Spin-polarized electrons in the n = 3 Landau level at ν = 2/3 with Rytova–Keldysh repulsion: bounds in the thermodynamic limit

Spin-polarized electrons are restricted to the n = 3 Landau level of the infinite plane, at filling ν = 2/3. In units of the magnetic length ℓ and e²/ℓ, the potential's Fourier transform is 2πf(q)/q with f = 1/(1 + 2 q), the level's form factor is F(q) exp(−q²/4) with F = 1 − (3/2) q² + (3/8) q⁴ − (1/48) q⁶, and a uniform background cancels the q = 0 term. Bound e, the least energy per particle of a translation-invariant state.

Bounds are rounded outwards (lower ones down, upper ones up). Gaps come from the printed numbers.

A full level has the exchange energy −X, with X = ½∫ f F² exp(−q²/2) dq ≈ 0.173843 (rounded up), and uniform Hartree–Fock has e₀ = −νX ≈ −0.11590. Fourier components b_G of the local filling add Σ b_G² U(G)/(2ν), where U is the direct minus the exchange potential. These periodic states (the crystals are triangular), averaged over translations, bound e from above. Each shows its first shells with |b_G| > 0.002, with U at the unrounded G, and r collects the other shells and the rounding.
Stripes of wave number 0.9, G ≈ 0.90, 1.80, 3.60: e₀ + (3/4)·[2·0.276²·(−0.306) + 2·0.138²·(−0.269) + 2·0.069²·(−0.232) + r] ≤ −0.161, with r ≈ −0.002.
Hole crystal, G ≈ 1.56, 2.69, 3.11: e₀ + (3/4)·[6·0.182²·(−0.262) + 6·0.055²·(−0.250) + 6·0.029²·(−0.242) + r] ≤ −0.159, with r ≈ −0.0001.
Two-hole bubbles, G ≈ 1.10, 1.90, 2.20: e₀ + (3/4)·[6·0.172²·(−0.286) + 6·0.013²·(−0.271) + 6·0.021²·(−0.266) + r] ≤ −0.162, with r ≈ −0.01.
Three-hole bubbles, G ≈ 0.90, 1.56, 1.80: e₀ + (3/4)·[6·0.170²·(−0.306) + 6·0.006²·(−0.262) + 6·0.027²·(−0.269) + r] ≤ −0.16458, with r ≈ −0.010626.

The pair projector on relative angular momentum m has the Fourier transform 4π L_m(q²) exp(−q²/2), with Laguerre's L_m. A positive-definite interaction costs at least its Hartree energy less its self-energy, which for that projector is ν − (−1)^m per particle. Pairs with even m don't occur, so their energies can be changed freely, and the others can be lowered. So add any pair energies w_m with w_m ≤ 0 for odd m and P(q) = f F² + 2q Σ w_m L_m(q²) ≥ 0 for q ≥ 0. As hole pairs can't be negative, the number of pairs per particle at each odd m is also at least 2(2ν − 1)/ν = 1. Then e ≥ −X − (1/3) Σ_even w_m + (2/3) Σ_odd w_m.
With w₀, …, w₈ = −0.0059, 0, −0.004, 0, −0.0023, −0.0014, −0.0049, −0.0013, 0, Σ w_m L_m(x) = −0.0198 + 0.0627 x − 0.1326 x²/2! + 0.1667 x³/3! − 0.1283 x⁴/4! + 0.0581 x⁵/5! − 0.014 x⁶/6! + 0.0013 x⁷/7!, at x = q². An exact root count shows P ≥ 0, with local minima of 0.00018 at q ≈ 0.91, 0.00084 at q ≈ 2.20, 0.027 at q ≈ 3.27 and 1.1 at q ≈ 4.52. So e ≥ −0.173843 + (−1/3)·(−0.0171) + (2/3)·(−0.0027) ≥ −0.16995.

The table gives the best such bound, with w_m to six places, as more m are used, so its rows are separate certificates that can beat the more coarsely rounded working above. It also describes the dual optimum (uncertified): the rings where P = 0, which carry all its structure factor, and its pairs per particle in each channel, which would be 4/3 without correlations.
m ≤ | e ≥ | gap | first rings, q | pairs, m = 1, 3, … | time
0 | −0.17385 | 19% | – | – | 30 ms
2 | −0.17385 | 19% | – | – | 90 ms
4 | −0.17385 | 19% | – | – | 80 ms
6 | −0.17385 | 19% | – | – | 90 ms
8 | −0.16987 | 11% | 0.91, 2.20, 3.29 | 1.45, 1.11, 1.00, 1.00 | 0.2 s
12 | −0.16961 | 10% | 0.92, 2.28, 3.23 | 1.50, 1.02, 1.00, 1.00 | 0.3 s
20 | −0.16959 | 10% | 0.92, 2.28, 3.20 | 1.50, 1.01, 1.00, 1.00 | 0.6 s
32 | −0.16959 | 10% | 0.92, 2.28, 3.19 | 1.50, 1.01, 1.00, 1.00 | 1 s
So −0.16959 ≤ e ≤ −0.16458, with the lower bound from the row m ≤ 20, whose own certificate isn't printed. Gaps are shares of e₀ − (−0.16458) = 0.04868, and include the trial state's error.

Other fillings, with m ≤ 20:
ν | e ≥ | e ≤ | best state tried
1/6 | −0.15658 | −0.14514 | electron crystal
1/4 | −0.16178 | −0.15220 | two-electron bubbles
1/3 | −0.16534 | −0.15533 | three-electron bubbles
2/5 | −0.16692 | −0.15546 | three-electron bubbles
1/2 | −0.16887 | −0.15753 | stripes of wave number 0.85